Ising model on the 1/5-depleted square lattice, with J₁, J₁′, J₂, J₂′ and J₃′

The infinite 1/5-depleted square lattice consists of the integer points (x, y) with x + 2y not divisible by 5, with metric R² = x² + y². Each site has a spin σ = ±1, and H = Σ J σᵢσⱼ, counting each pair once, with couplings labelled by symmetry class.

class | R² | example | pairs per site
1 | 1 | (1,0) to (2,0) | 1
1′ | 1 | (0,1) to (1,1) | 1/2
2 | 2 | (1,0) to (0,1), ends share no class-1 neighbours | 1
2′ | 2 | (1,0) to (2,1), ends share 2 class-1 neighbours | 1/2
3′ | 4 | (−1,0) to (1,0), no site at its midpoint | 1/2

Bound the ground-state energy per site, E₀, for (J₁, J₁′, J₂, J₂′, J₃′) = (−3, −1, 1, 1, 1), (3, 1, 1, 1, 2), (3, 1, 2, −2, 1), (−4, −3, −1, −3, 2) and (10, −4, −3, 11, 6).

With spatial averages C = ⟨σᵢσⱼ⟩, the energy per site is E = J₁C₁ + (1/2)J₁′C₁′ + J₂C₂ + (1/2)J₂′C₂′ + (1/2)J₃′C₃′. An inequality that holds in every state of a small cluster can be averaged over all the cluster's symmetry images. That makes it a linear constraint on these moments in any configuration, periodic or not. Below, a, b, c, … are the values on a cluster's sites, in order, and brackets give the classes of their pairs. Each step adds a constraint that the last optimum violates, and minimizes E again. The steps were picked from a wider search, with the final certificate known.

For (−3, −1, 1, 1, 1), E = −3C₁ − (1/2)C₁′ + C₂ + (1/2)C₂′ + (1/2)C₃′. Term by term, E ≥ −11/2 at the moments (C₁, C₁′, C₂, C₂′, C₃′) = (1, 1, −1, −1, −1).
On the right triangle a (1,0), b (2,0), c (1,1) [ab, ac in class 1; bc in 2′], ⟨(b+c−a)²⟩ = 3 − 4C₁ + 2C₂′ ≥ 1, as the sum is odd, so L₁ = 1 − 2C₁ + C₂′ ≥ 0. It was −2 at the last optimum; now linear programming gives E ≥ −9/2 at (1, 1, −1, 1, −1).
On the right triangle a (1,0), b (0,1), c (1,1) [ac in 1; bc in 1′; ab in 2], (a+b−c)² ≥ 1 gives L₂ = 1 − C₁ − C₁′ + C₂ ≥ 0. It was −2; now E ≥ −7/2 at (1, −1, −1, 1, −1).
On (−1,0), (1,0), (0,1) [ac, bc in 2; ab in 3′], (a+b+c)² ≥ 1 gives L₃ = 1 + 2C₂ + C₃′ ≥ 0. It was −2; now E ≥ −3 at (1, 0, 0, 1, −1).
The certificate is E + 3 = (1/2)L₁ + (1/2)L₂ + (1/4)L₃ + (3/2)(1 − C₁) + (1/4)(1 + C₃′), in which no term is negative. From above, a search of periodic cells suggests σ = −1 only where 2x − y ≡ 1, 2, 3, 4 mod 10 (8-site cell). Per cell 0 of 8, 2 of 4, 4 of 8, 0 of 4 and 4 of 4 pairs are antiparallel, which matches the optimum, so E₀ = −3.
Relative to the ordering energy (a uniformly random configuration’s energy minus this one’s), 3, the gap went 83%, 50%, 17%, 0, and dropping one constraint reopens it to 33% (L₁), 17% (L₂) or 17% (L₃). For general couplings the multipliers are J₂′/2 on L₁, −J₁′/2 on L₂, (J₁′ + 2J₂)/4 on L₃, (J₁′ − 2J₁ − 2J₂′)/2 on (1 − C₁) and (2J₃′ − J₁′ − 2J₂)/4 on (1 + C₃′). Varying J₂′ alone, the proof holds for 0 ≤ J₂′ ≤ 5/2. Above 5/2 the structure is beaten by σ = −1 only where 3x + y ≡ 1, 2, 3, 4 mod 10 (8-site cell), with moments (0, 1, 0, −1, −1).

For (3, 1, 1, 1, 2), E = 3C₁ + (1/2)C₁′ + C₂ + (1/2)C₂′ + C₃′. With L₁ to L₃, E ≥ −5 at (−1, −1, 0, −1, −1).
On the sites of L₁, (a+b+c)² ≥ 1 gives L₄ = 1 + 2C₁ + C₂′ ≥ 0. It was −2; now E ≥ −4 at (−1, −1, 0, 1, −1).
On the sites of L₂, (a+b+c)² ≥ 1 gives L₅ = 1 + C₁ + C₁′ + C₂ ≥ 0. It was −1; now E ≥ −7/2 at (−1, 0, 0, 1, −1).
The certificate is E + 7/2 = (1/4)L₃ + (1/2)L₄ + (1/2)L₅ + (3/2)(1 + C₁) + (3/4)(1 + C₃′). Take σ = −1 only where 2x − y ≡ 1, 4, 7, 8 mod 10 (8-site cell). Per cell 8 of 8, 2 of 4, 4 of 8, 0 of 4 and 4 of 4 pairs are antiparallel, which matches the optimum, so E₀ = −7/2.
Relative to the ordering energy, 7/2, the gap went 43%, 14%, 0, and dropping one constraint reopens it to 14% (L₃), 29% (L₄) or 14% (L₅). The simpler choice of σ = −1 only where 2x − y ≡ 2, 3 mod 5 (4-site cell) has moments (−1, 1, −1, 1, 1), so the certificate's nonzero term is 1 + C₃′ = 2, and it lies (3/4)·2 = 3/2 above the lower bound.

For (3, 1, 2, −2, 1), E = 3C₁ + (1/2)C₁′ + 2C₂ − C₂′ + (1/2)C₃′. With L₁ to L₅, E ≥ −5 at (−1, 1, −1, 1, 1).
The certificate is E + 5 = (1/2)L₃ + (1/2)L₅ + (5/2)(1 + C₁) + (1/2)(1 + C₂) + (1 − C₂′). Take σ = −1 only where 2x − y ≡ 2, 3 mod 5 (4-site cell). Per cell 4 of 4, 0 of 2, 4 of 4, 0 of 2 and 0 of 2 pairs are antiparallel, which matches the optimum, so E₀ = −5.
Relative to the ordering energy, 5, dropping one constraint reopens the gap to 20% (L₃) or 20% (L₅). As C₃′ = 1 + L₃ − 2(1 + C₂), and C₃′ ≤ 1 always, any configuration within ε of E₀ has 1 − 4ε ≤ C₃′ ≤ 1.

For (−4, −3, −1, −3, 2), E = −4C₁ − (3/2)C₁′ − C₂ − (3/2)C₂′ + C₃′. With L₁ to L₅, E ≥ −9 at (1, 1, 1, 1, −1).
On the sites of L₃, (a+b−c)² ≥ 1 gives L₆ = 1 − 2C₂ + C₃′ ≥ 0. It was −2; now E ≥ −7 at (1, 1, 1, 1, 1).
The certificate is E + 7 = L₂ + L₆ + 3(1 − C₁) + (1/2)(1 − C₁′) + (3/2)(1 − C₂′). Take σ = +1 everywhere. Per cell 0 of 4, 0 of 2, 0 of 4, 0 of 2 and 0 of 2 pairs are antiparallel, which matches the optimum, so E₀ = −7.
Relative to the ordering energy, 7, the gap went 29%, 0, and dropping one constraint reopens it to 14% (L₂) or 29% (L₆). For general couplings the multipliers are J₂ + J₃′ on L₂, J₃′/2 on L₆, −J₁ − J₂ − J₃′ on (1 − C₁), (−J₁′ − 2J₂ − 2J₃′)/2 on (1 − C₁′) and −J₂′/2 on (1 − C₂′). Varying J₂′ alone, the proof holds for J₂′ ≤ 0.

For (10, −4, −3, 11, 6), E = 10C₁ − 2C₁′ − 3C₂ + (11/2)C₂′ + 3C₃′. With L₁ to L₆, E ≥ −21/2 at (0, 1, 0, −1, −1).
The certificate is E + 21/2 = 5L₄ + (3/2)L₆ + 2(1 − C₁′) + (1/2)(1 + C₂′) + (3/2)(1 + C₃′). Take σ = −1 only where 3x + y ≡ 1, 2, 3, 4 mod 10 (8-site cell). Per cell 4 of 8, 0 of 4, 4 of 8, 4 of 4 and 4 of 4 pairs are antiparallel, which matches the optimum, so E₀ = −21/2.
Relative to the ordering energy, 21/2, dropping one constraint reopens the gap to 95% (L₄) or 29% (L₆). The simpler choice of σ = −1 only where 2x − y ≡ 2, 4 mod 5 (4-site cell) has moments (0, −1, 0, −1, −1), so the certificate's nonzero term is 1 − C₁′ = 2, and it lies 2·2 = 4 above the lower bound.

The searches whose results were kept took 0.4 s.